A one-dimensional complex A₂B with contact forces

The real line holds two bosons A of mass 5 and charge −1 and one particle B of mass 3 and charge 2. H = Σpᵢ²/2mᵢ + Σgᵢⱼδ(xᵢ − xⱼ) over three pairs (ħ = 1), with the charges' products g(AA) = 1 and g(AB) = −2. Is A₂B stable, and where is the bottom E of its spectrum?

Decimal bounds, including those on the margin of stability, are rounded outwards (lower ones down, upper ones up). Percentages come from the printed bounds.

A pair of reduced mass μ has the cusp exp(−κ|x|), with κ = −μg: κ(AA) = −1 × 5/2 = −5/2 and κ(AB) = 2 × 15/8 = 15/4. So AB is bound at −½ × 15/4 × 2 = −15/4.

Hall–Post: the internal kinetic energy is the sum of the pairs' relative ones with weights (mᵢ + mⱼ)/13, and each weight divides that pair's energy. Dropping the AA repulsion leaves E ≥ −2 × (15/4)/(8/13) = −195/16 = −12.1875.

Barta: E is at least the least Hψ/ψ of any positive ψ. The product ψ of the three cusps cancels every δ, and decays in each gap at the rate a = Σκ of the pairs spanning it. With vᵢ = −∂ᵢ ln ψ/mᵢ, the two orderings up to reflection have
ordering | a | v | Hψ/ψ = −Σ½mv² | probability
AAB | 5/4, 15/2 | −1/4, −5/4, 5/2 | −5/32 − 125/32 − 75/8 = −215/16 | 1/4
ABA | 5/4, 5/4 | −1/4, 0, 1/4 | −5/32 − 5/32 = −5/16 | 3/4
The least value, in AAB, proves E ≥ −215/16 = −13.4375. The probabilities go as 1/Πa, halved for ABA with no separate mirror image, and averaging gives E ≤ −115/32 ≤ −3.5937.

The v need not be a gradient. Squaring ∂ᵢ + mᵢvᵢ proves E ≥ −max Σ½mv² whenever the separation speeds of two neighbours, before and after their exchange, add up to at least −2g: −2 for AA and 4 for AB. The optimum rounds to this, with v reversed and negated in mirror images.
ordering | v | Σ½mv²
AAB | −0.03, −1.03, 1.76 | 7.3009
ABA | −1.21, 0, 1.21 | 7.3205
In AAB, for instance, AA has 2 × (−1) = −2 and AB has 2.79 + 1.21 = 4 with ABA. Hence E ≥ −7.3205.

For an upper bound, let the rate in a gap depend freely on the two groups that it separates: a = 3.3 for A–AB and 6.5 for B–A₂.
ordering | probability | v | Σ½mv² | contacts Σga
AAB | 0.5038 | −0.66, −0.64, 13/6 | 9.155 | 3.3 − 13 = −9.7
ABA | 0.4962 | −0.66, 0, 0.66 | 2.178 | −6.6 − 6.6 = −13.2
The unrounded entries give E ≤ −5.7436, and sums of 3, 8 and 24 such functions, with identical particles told apart and then symmetrized, give −6.0470, −6.1151 and −6.1282 (0.60 s).

Against E ≤ −6.1282, relative gaps are 99% for Hall–Post, 119% for Barta and 19% for the unrounded v, whose bound is −7.3069 (4 ms). Dropping the AA repulsion lowers that to −8.425. Uncertified, the optimum's multipliers (and the trial state) give probability 0.696 (0.559) to AAB and 0.304 (0.441) to ABA, while ⟨δ⟩ is 0.10 (1.39) for AA and 3.68 (3.41) for AB.

Thresholds are −15/4 for A + AB and 0 for B + A₂. So A₂B is stable, by at least 2.3782 and at most 3.5569, against A + AB.